Temple's bound with a proved gap for a 12-site piece of the triangular lattice in the Hubbard model

The sites, with one orbital each, lie on a triangular grid:

     1   2
   3       4   5
 6   7   8   9  10
  11  12

The 19 nearest-neighbour bonds are 1–2, 4–5, 6–7–8–9–10, 11–12, 1–3, 2–4, 3–6, 3–7, 4–8, 4–9, 5–9, 5–10, 6–11, 7–11, 7–12 and 8–12. The Hamiltonian is H = −t Σ hᵢⱼ + U Σ nᵢ↑nᵢ↓, where hᵢⱼ = Σσ (c†ᵢσ cⱼσ + h.c.) hops along a bond. Here t = −1 and U = 0.5, so energies are in units of |t|.

With six electrons and total spin 0, this finite lattice model has 15,730 multiplets, with energies E₀ ≤ E₁ ≤ …. We bound E₀ from both sides, using only products of the Hamiltonian with vectors.

Bounds are rounded outwards: lower ones (including Temple's ρ) down, and upper ones (the mean energies) up. Differences and percentages come from the printed numbers.

Temple's inequality says that a state with mean energy m and variance σ² gives E₀ ≥ m − σ²/(ρ − m), provided that m < ρ ≤ E₁. It follows from ⟨(H − E₀)(H − ρ)⟩ ≥ 0. A Ritz value for E₁ is an upper bound, so it can't serve as ρ. But the repulsion is positive, so no level Eⱼ falls as U grows, and at U = 0 all are known. The one-electron levels are −2.2547, −1.7597, −1.6071, −1.5376, −1, −0.8084, 0, 0.1685, 1.0196, 1.5170, 2.7834 and 3.4789. Listing their occupations from the lowest up, the free singlets begin:

level | occupations | energy
E₀ | 222 | −11.2430
E₁ | 2211 | −11.1735
E₂ | 2202 | −11.1040
E₃ | 2121 | −11.0209
E₄ | 2112 | −10.9514
E₅ | 2022 | −10.7988
E₆ | 22101 | −10.6359

The free E₁ gives ρ = −11.174, but at U = 0.5 the best trial state has m = −10.848100, which is above it. So start from E₆ ≥ −10.636 and raise U in steps, with the start and the steps planned from the numerical low spectrum up to the final U. Eⱼ ≥ x means that at most j levels lie below x, so finding i of them in a window under x leaves at most j − i below the window, there and at all larger U. Residuals verify each value to 10⁻⁴ (0.2 s in all, without the planning).

U | known | eigenvalues found below that | conclusion
0.15 | E₆ ≥ −10.636 | −10.6574 | E₅ ≥ −10.658
0.35 | E₅ ≥ −10.658 | −10.6631 | E₄ ≥ −10.664
0.45 | E₄ ≥ −10.664 | −10.6941, −10.7316 | E₂ ≥ −10.732
0.5 | E₂ ≥ −10.732 | −10.8086 | E₁ ≥ −10.809

So ρ = −10.809 is valid at U = 0.5, whereas such a chain from E₄ or E₅ is estimated to end near −11.02 or −10.88. The trial states are Lanczos vectors grown from the free ground singlet, which has Σ⟨nᵢ↑nᵢ↓⟩ = 0.048 + 0.042 + 0.123 + 0.165 + 2×0.044 + 0.058 + 0.023 + 0.173 + 0.122 + 0.026 + 0.006 = 0.874, and so m ≈ −11.2430 + 0.5×0.874. The tridiagonal matrix begins with −10.81, −5.35, −4.52, −3.91, −0.21 on its diagonal and 0.37, 2.77, 3.17, 3.85 beside it. Lehmann's bound is Temple's for the vector of the same Krylov space that makes it highest. Widths are shares of the 0.0431 that m gains in all.

Lanczos steps | m ≥ E₀ | σ² | ρ − m | Temple | width | Lehmann | width
0 | −10.805 | 0.136 | −0.004 | no bound | – | no bound | –
1 | −10.8304 | 0.0348 | 0.0214 | −12.46 | 3781% | −12.18 | 3131%
2 | −10.8374 | 0.0144 | 0.0284 | −11.35 | 1189% | −11.19 | 818%
3 | −10.840 | 0.00890 | 0.031 | −11.13 | 673% | −11.00 | 371%
4 | −10.841 | 0.00567 | 0.032 | −11.02 | 415% | −10.921 | 186%
6 | −10.843 | 0.00421 | 0.034 | −10.97 | 295% | −10.878 | 81%
8 | −10.844289 | 0.00373 | 0.035289 | −10.95 | 245% | −10.865 | 48%
10 | −10.8453 | 0.00323 | 0.0363 | −10.935 | 208% | −10.859 | 32%
12 | −10.8461 | 0.00202 | 0.0371 | −10.901 | 127% | −10.8549 | 20%
15 | −10.8468 | 0.00101 | 0.0378 | −10.874 | 63% | −10.8516 | 11%
20 | −10.8473 | 0.000354 | 0.0383 | −10.8566 | 22% | −10.8488 | 3.5%
25 | −10.84756 | 0.000297 | 0.03856 | −10.8553 | 18% | −10.84823 | 1.6%
30 | −10.84787 | 0.000382 | 0.03887 | −10.8577 | 23% | −10.84813 | 0.60%
40 | −10.848082 | 0.0000316 | 0.039082 | −10.84890 | 1.9% | −10.848106 | 0.056%
60 | −10.848100 | 0.000000047 | 0.039100 | −10.848102 | 0.0046% | −10.848101 | 0.0023%

Taking E₀ ≈ −10.848100, after 10 steps the upper bound is off by 0.0028 and Temple's by 0.087. The inequality allows the admixed states to sit at ρ, 0.0391 above E₀, while their typical excitation energy σ²/(m − E₀) is 0.00323/0.0028 ≈ 1.2. Temple's last bound is −10.848102, and Lehmann's best gives −10.848101 ≤ E₀ ≤ −10.848100. This singlet is nondegenerate, with the next at least 0.039100 higher.